Casimir inequalities for a spin-½ Heisenberg strip with two sites, one triangle and two squares per cell

Each cell n ∈ ℤ has spins aₙ and bₙ of length ½ (ħ = 1), and

H = Σₙ [aₙ·aₙ₊₁ + aₙ·bₙ₊₁ + bₙ·aₙ₊₂ + 2 aₙ·aₙ₊₂].

Bound the ground-state energy per cell, e, in exact rationals by adding angular momenta.

Bounds and percentage ranges are rounded outwards (lower ends down, upper ends up), but a fraction's decimal after ≈ is rounded to the nearest. The gap and percentages come from the printed bounds.

Averaged over n, let x = ⟨aₙ·aₙ₊₁⟩, y = ⟨aₙ·bₙ₊₁ + bₙ·aₙ₊₂⟩/2 and z = ⟨aₙ·aₙ₊₂⟩, so that e = x + 2y + 2z. A block here is two groups of spins, with one coupling inside each and one between them. The pairs in a group of total length A add up to [A(A + 1) − Σs(s + 1)]/2, and groups of lengths A ≥ B have a scalar product in [−B(A + 1), AB]. A block's lowest level, averaged over its images under the lattice's symmetries, is a linear inequality on the means, and a linear program combines these.

Single bonds give x ≥ −3/4, y ≥ −3/4 and z ≥ −3/4, so e ≥ −3/4 − 3/2 − 3/2 = −15/4 = −3.75.

Blocks of three spins:
- (a₁ + a₂ + a₃)² ≥ 3/4 (spin ½ or more) puts its three pairs' sum at or above (3/4 − 3×3/4)/2, so 2x + z ≥ −3/4 (the last optimum had −9/4).
- b₂·(a₁ + a₄) ≥ −½×(1 + 1), so y ≥ −1/2 (was −3/4).
- a₃·(a₁ + b₁) ≥ −½×(1 + 1), so y + z ≥ −1 (was −3/2).
Then e = (1/2)(2x + z) + (1/2)y + (3/2)(y + z) ≥ −3/8 − 1/4 − 3/2 = −17/8 = −2.125. An optimal point is x = −1/8, y = −1/2, z = −1/2.

Blocks of four spins:
- a₃·(a₁ + b₁ + b₄) ≥ −½×(3/2 + 1), so 2y + z ≥ −5/4 (was −3/2).
- a₃·(a₁ + b₁ + a₅) ≥ −½×(3/2 + 1), so y + 2z ≥ −5/4 (was −3/2).
Then e = (1/2)(2x + z) + (5/6)(2y + z) + (1/3)(y + 2z) ≥ −3/8 − 25/24 − 5/12 = −11/6 ≈ −1.8333. An optimal point is x = −1/6, y = −5/12, z = −5/12.

Blocks of five spins:
- a₃·(a₁ + b₁ + b₄ + a₅) ≥ −½×(2 + 1), so y + z ≥ −3/4 (was −5/6).
Then e = (1/2)(2x + z) + (y + z) + (1/2)(2y + z) ≥ −3/8 − 3/4 − 5/8 = −7/4 = −1.75. An optimal point is x = −1/4, y = −1/2, z = −1/4. Such blocks of six gain nothing in x, y and z alone.

Bring in the uncoupled p = ⟨aₙ·bₙ + bₙ·aₙ₊₁⟩/2, which must cancel in the end:
- With a₂ + b₂ + a₃ of length ½ or 3/2, (a₁ + a₄)·(a₂ + b₂ + a₃) + a₂·b₂ + a₂·a₃ + b₂·a₃ is at least −1 − 3/4 = −7/4 or −5/2 + 3/4 = −7/4, so 3x + 2y + 2z + 2p ≥ −7/4.
- With a₁ + a₂ of length 0 or 1, −2 b₁·(a₁ + a₂) + a₁·a₂ is at least 0 − 3/4 = −3/4 or −1 + 1/4 = −3/4, so x − 4p ≥ −3/4.
Then e = (2/7)(3x + 2y + 2z + 2p) + (1/7)(x − 4p) + (10/7)(y + z) ≥ −1/2 − 3/28 − 15/14 = −47/28 ≈ −1.6786. An optimal point is x = −5/28, y = −1/2, z = −1/4, p = 1/7.

Bring in the uncoupled q = ⟨bₙ·bₙ₊₃⟩, r = ⟨aₙ·bₙ₊₃ + bₙ·aₙ₊₄⟩/2 and t = ⟨aₙ·aₙ₊₄⟩, which must cancel in the end:
- With a₁ + b₁ + b₄ + a₅ of length 0, 1 or 2, 4 a₃·(a₁ + b₁ + b₄ + a₅) + a₁·b₁ + a₁·b₄ + a₁·a₅ + b₁·b₄ + b₁·a₅ + b₄·a₅ is at least 0 − 3/2 = −3/2, −4 − 1/2 = −9/2 or −6 + 3/2 = −9/2, so 8y + 8z + 2p + q + 2r + t ≥ −9/2.
- With a₁ + b₁ of length 0 or 1, −2 b₄·(a₁ + b₁) + a₁·b₁ is at least 0 − 3/4 = −3/4 or −1 + 1/4 = −3/4, so p − 2q − 2r ≥ −3/4.
- With a₁ + b₁ of length 0 or 1, −2 a₅·(a₁ + b₁) + a₁·b₁ is at least 0 − 3/4 = −3/4 or −1 + 1/4 = −3/4, so p − 2r − 2t ≥ −3/4.
Then e = (13/53)(3x + 2y + 2z + 2p) + (14/53)(x − 4p) + (10/53)(8y + 8z + 2p + q + 2r + t) + (5/53)(p − 2q − 2r) + (5/53)(p − 2r − 2t) ≥ −91/212 − 21/106 − 45/53 − 15/212 − 15/212 = −343/212 ≈ −1.6179. An optimal point is x = −43/212, y = −77/212, z = −73/212, p = 29/212, q = 1/4, r = 41/212, t = 1/4.

All two-group blocks of up to six among nine consecutive spins (ordered a₁, b₁, a₂, …), with 12 unknowns, give e ≥ −1.5295 from 10 inequalities, a separate certificate that is not printed. The uncoupled p, q, r and t were picked with hindsight, by trying subsets of the means in this program's certificate.

From above, take products of blocks in which two groups at full length are coupled to their least total spin. The projection theorem gives the moments, and a bond between blocks has their product. Periods of 1, 2, 3 and 4 cells were searched.
- Single spins, repeated every three cells: point a₁, b₁, b₃ up and a₂, b₂, a₃ down. Then x = (−2×1/4 + 1/4)/3 = −1/12, y = −1/4 and z = (−2×1/4 + 1/4)/3 = −1/12, so e ≤ −3/4 = −0.75.
- Pairs, repeated every four cells: couple a₂ with a₄ to a singlet, so that ⟨a₂·a₄⟩ = −3/4; point a₁, b₁, b₄ up and b₂, a₃, b₃ down. Then x = 0, y = (−4×1/4 + 4×0)/8 = −1/8 and z = (−2×1/4 − 3/4 + 0)/4 = −5/16, so e ≤ −7/8 = −0.875.
- Up to four spins, repeated every four cells: couple b₁ + a₅ (spin 1) with a₃ + b₃ (spin 1) to a singlet, so that, for example, ⟨b₁·a₃⟩ = −1/2; likewise b₂ + a₆ with a₄ + b₄. Then x = 0, y = (4×0 − 4×1/2)/8 = −1/4 and z = (2×0 − 2×1/2)/4 = −1/4, so e ≤ −1.

Numerically, locally translation-invariant density matrices on 10 spins certify e ≥ −1.436 (0.5 s for the best cluster tried), and a matrix-product state of bond dimension 32 certifies e ≤ −1.337 (2 s). The gap between the rational bounds −1.5295 (from all two-group blocks) and −1 is 0.530, about 40% of |e| ≈ 1.337. By the numerical bounds, the rational lower bound's own error is 17 to 37% of that gap.

The matrix-product state has x = −0.074, y = −0.329, z = −0.303, p = 0.140, q = 0.159, r = 0.186 and t = 0.086 (uncertified). Its excess over −343/212, which includes its own error, is the sum of each inequality's slack times its multiplier:

inequality | slack | multiplier | product
3x + 2y + 2z + 2p ≥ −7/4 | 0.544 | 13/53 | 0.133
x − 4p ≥ −3/4 | 0.116 | 14/53 | 0.031
8y + 8z + 2p + q + 2r + t ≥ −9/2 | 0.341 | 10/53 | 0.064
p − 2q − 2r ≥ −3/4 | 0.200 | 5/53 | 0.019
p − 2r − 2t ≥ −3/4 | 0.346 | 5/53 | 0.033

These products, from the rounded means, add up to 0.280.

With coupling J on the z bonds, e = x + 2y + Jz. Keep to coupled pairs. Other blocks then matter too:
- a₃·(b₁ + a₂ + b₄) ≥ −½×(3/2 + 1), so x + 2y ≥ −5/4.

J | optimal x, y, z | e ≥
0 to 5/2 | −1/4, −1/2, −1/4 | −5/4 − (1/4)J
5/2 to 4 | −1/8, −1/4, −1/2 | −5/8 − (1/2)J